Choosing moments to bound the energy of a nine-site piece of the triangular lattice in the attractive Hubbard model

The sites, with one orbital each, lie on a triangular grid:

 1   2   3       4
   5       6   7   8
         9

The 10 nearest-neighbour bonds are 1–2–3, 6–7–8, 1–5, 2–5, 3–6, 4–7, 4–8 and 6–9. The Hamiltonian is H = −t Σ hᵢⱼ + Σ εᵢnᵢ + U Σ nᵢ↑nᵢ↓, where hᵢⱼ = Σσ (c†ᵢσ cⱼσ + h.c.) hops along a bond. Here t = 1 and U = −4, so energies are in units of t. The site energy εᵢ is 3 on sites 4 and 8, and 0 elsewhere.

E₀ is the lowest energy of this finite lattice model with seven electrons. Which of 11 families of constraints raise a lower bound on it most?

Bounds are rounded outwards (lower ones down, upper ones up), and in the table of candidates, shares between 1.5% and 2% are rounded down. Unless stated otherwise, gaps and percentages come from the printed numbers.

The one-electron levels are −2.263, −1.748, −0.546, −0.167, 1, 1.084, 1.795, 2.846 and 4, so seven free electrons leave an open shell, with one in the orbital at −0.167, at a total of −9.28. With the interaction, the best determinant found gives E₀ ≤ −16.693, and a Lanczos vector of spin 1/2 over 10,584 determinants gives E₀ ≤ −17.580. Their difference, 0.887, serves as the correlation energy.

A ground state chosen with total Sᶻ = ½ makes the matrix ⟨A†B⟩ positive semidefinite for A, B in any list of operators, and has ⟨A†(Σnᵢ − 7)⟩ = ⟨A†(Sᶻ − ½)⟩ = 0, so the least ⟨H⟩ under these conditions is a lower bound. The first list has 1, cᵢσ, nᵢ, nᵢ↑nᵢ↓, cᵢ↑cᵢ↓, the spins Sᵢ and their adjoints. Averaging over the four permutations of the sites that preserve H leaves 314 unknown moments, and the bound is −21.283, which up to rounding is the free value plus U for three pairs. No state has the optimal moments found. They make site 6 empty, single and double with probabilities p₀ = 0.524, p₁ = 0.014 and p₂ = 0.462, for which Cauchy–Schwarz limits √(⟨h₃₆⟩² + ⟨h₆₇⟩² + ⟨h₆₉⟩²) to √(8p₁)(√p₀ + √p₂) = 0.47, yet they have √(1.120² + 0.879² + 1.306²) = 1.93.

At site 2 the equations of motion are
  [c₂↑, H] = −c₁↑ − c₃↑ − c₅↑ − 4n₂↓c₂↑,
  [n₂↓c₂↑, H] = −4n₂↓c₂↑ − (n₂↓c₁↑ − S⁻₂c₁↓ + c†₁↓c₂↑c₂↓) − (n₂↓c₃↑ − S⁻₂c₃↓ + c†₃↓c₂↑c₂↓) − (n₂↓c₅↑ − S⁻₂c₅↓ + c†₅↓c₂↑c₂↓).
They suggest some of these 11 candidates, each taken together with adjoints, spin-rotated images and i ↔ j:
- Hubbard operators: nᵢ↓cᵢ↑ on the 9 sites
- bond hops: c†ᵢσ cⱼσ′ on the 10 bonds
- bond pairs: cᵢσ cⱼσ′ on the 10 bonds
- spin-dressed electrons: Sᶻᵢcⱼ↑ + S⁻ᵢcⱼ↓ on the 10 bonds
- charge-dressed electrons: nᵢcⱼ↑ on the 10 bonds
- pair-dressed holes: c†ⱼ↓cᵢ↑cᵢ↓ on the 10 bonds
- spin-dressed Hubbard operators: Sᶻᵢ(nⱼ↓ − ½)cⱼ↑ + S⁻ᵢ(nⱼ↑ − ½)cⱼ↓ on the 10 bonds
- distant spin dressings: Sᶻᵢcₖ↑ + S⁻ᵢcₖ↓ on the 8 pairs i, k two bonds apart
- distant hops: c†ᵢσ cₖσ′ on the 8 pairs i, k two bonds apart
- two-site density matrices: ρ ⪰ 0 on the 10 bonds
- stationarity conditions: ⟨[H, A†B]⟩ = 0, true of any eigenstate, for A and B of the form cᵢ↑ or nᵢ↓cᵢ↑

Each round tries every candidate left. The table gives the share of the remaining gap that it closes, and the best is kept. A row ends when its family is kept. We stop after six rounds. Figures for sets whose bounds aren't printed use unrounded values.

candidate | round 1 | round 2 | round 3 | round 4 | round 5 | round 6
Hubbard operators | 81% | 31% | 23% | 23%
bond hops | 81%
bond pairs | 0% | 36% | 17% | 6% | 5% | 2%
spin-dressed electrons | 57% | 23% | 15% | 4% | 14% | 16%
charge-dressed electrons | 0% | 30% | 14% | 5% | 20%
pair-dressed holes | 0% | 15% | 14% | 9% | 20% | 25%
spin-dressed Hubbard operators | 12% | 0% | 0% | <0.1% | 1.6% | 3%
distant spin dressings | 0.1% | 0.1% | 0.3% | 0.2% | 3% | 8%
distant hops | 0.1% | 40%
two-site density matrices | 57% | 22% | 23%
stationarity conditions | 0% | 1% | 7% | 17% | 14% | 9%

round | added | moments | largest block | seconds for the kept set | E₀ ≥ | gap/correlation energy
1 | bond hops | 909 | 48 | 0.8 | −18.277 | 79%
2 | distant hops | 1585 | 72 | 2.9 | −17.996 | 47%
3 | two-site density matrices | 1601 | 72 | 2.3 | −17.899 | 36%
4 | Hubbard operators | 1667 | 72 | 3.0 | −17.826 | 28%
5 | charge-dressed electrons | 2023 | 72 | 3.7 | −17.776 | 22%
6 | pair-dressed holes | 2641 | 72 | 6.3 | −17.727 | 17%

The distant hops work together with the bond hops: they raise the bound by 0.005 in round 1, but by 0.281 in round 2. Once the bond hops are in, the gain from Hubbard operators falls from 2.999 to 0.218. Leaving one family out of the final set multiplies its gap by 1.20 (bond hops), 1.13 (distant hops), 1.06 (two-site density matrices), 1.71 (Hubbard operators), 1.34 (charge-dressed electrons) and 1.33 (pair-dressed holes).

Here are some uncertified moments of the optima found, beside the symmetry-averaged trial state's.

moment | round 1 | round 2 | round 6 | trial state
⟨n₁⟩ | 0.767 | 0.731 | 0.690 | 0.664
⟨n₂⟩ | 0.864 | 0.896 | 0.878 | 0.830
⟨n₃⟩ | 1.063 | 0.989 | 0.995 | 0.973
⟨n₄⟩ | 0.065 | 0.063 | 0.060 | 0.059
⟨n₆⟩ | 0.989 | 0.984 | 0.971 | 0.937
⟨n₁↑n₁↓⟩ | 0.278 | 0.256 | 0.223 | 0.202
⟨n₂↑n₂↓⟩ | 0.303 | 0.309 | 0.280 | 0.251
⟨n₃↑n₃↓⟩ | 0.395 | 0.353 | 0.338 | 0.297
⟨n₄↑n₄↓⟩ | 0.005 | 0.005 | 0.003 | 0.003
⟨n₆↑n₆↓⟩ | 0.359 | 0.342 | 0.317 | 0.299
⟨h₁₂⟩ | 0.927 | 0.918 | 0.920 | 0.953
⟨h₁₅⟩ | 1.077 | 1.066 | 1.084 | 1.111
⟨h₂₃⟩ | 1.026 | 1.010 | 1.017 | 0.986
⟨h₃₆⟩ | 0.999 | 0.948 | 0.951 | 0.942
⟨h₄₇⟩ | 0.578 | 0.590 | 0.608 | 0.621

The mean occupations per one-electron orbital, each rounded on its own, are:

level | round 1 | round 2 | round 6 | trial state
−2.263 | 1.866 | 1.828 | 1.859 | 1.852
−1.748 | 1.897 | 1.918 | 1.864 | 1.864
−0.546 | 1.579 | 1.627 | 1.715 | 1.741
−0.167 | 1.155 | 1.041 | 1.006 | 1.046
1.000 | 0.228 | 0.198 | 0.148 | 0.109
1.084 | 0.128 | 0.155 | 0.197 | 0.166
1.795 | 0.082 | 0.141 | 0.114 | 0.115
2.846 | 0.063 | 0.090 | 0.097 | 0.107
4.000 | 0.001 | 0.001 | 0.001 | 0.001

With the multipliers checked in interval arithmetic, the families kept give −17.727 ≤ E₀ ≤ −17.580. For other values of U, here is the bracket with the first list and Hubbard operators, and the share of it that one more family closes.

U | −8 | −2 | 1 | 2 | 4 | 8 | 16
E₀ ≤ | −28.165 | −13.001 | −7.813 | −6.607 | −4.901 | −3.233 | −2.106
E₀ ≥ | −29.317 | −13.291 | −7.905 | −6.905 | −5.645 | −4.428 | −3.548
bond hops | 25% | 36% | 40% | 42% | 41% | 36% | 29%
bond pairs | 0% | 0% | 0% | 0.1% | 7% | 11% | 6%
spin-dressed electrons | 30% | 41% | 71% | 72% | 70% | 67% | 68%
charge-dressed electrons | 42% | 54% | 61% | 49% | 40% | 41% | 50%
pair-dressed holes | 45% | 49% | 40% | 27% | 19% | 17% | 13%
spin-dressed Hubbard operators | 11% | 13% | 27% | 28% | 32% | 42% | 52%
distant spin dressings | 8% | 17% | 30% | 21% | 13% | 14% | 17%
distant hops | 0% | 0% | 0% | 0% | 0% | 0% | 0%
two-site density matrices | 48% | 26% | 19% | 22% | 30% | 40% | 53%
stationarity conditions | 5% | 5% | 5% | 4% | 8% | 10% | 10%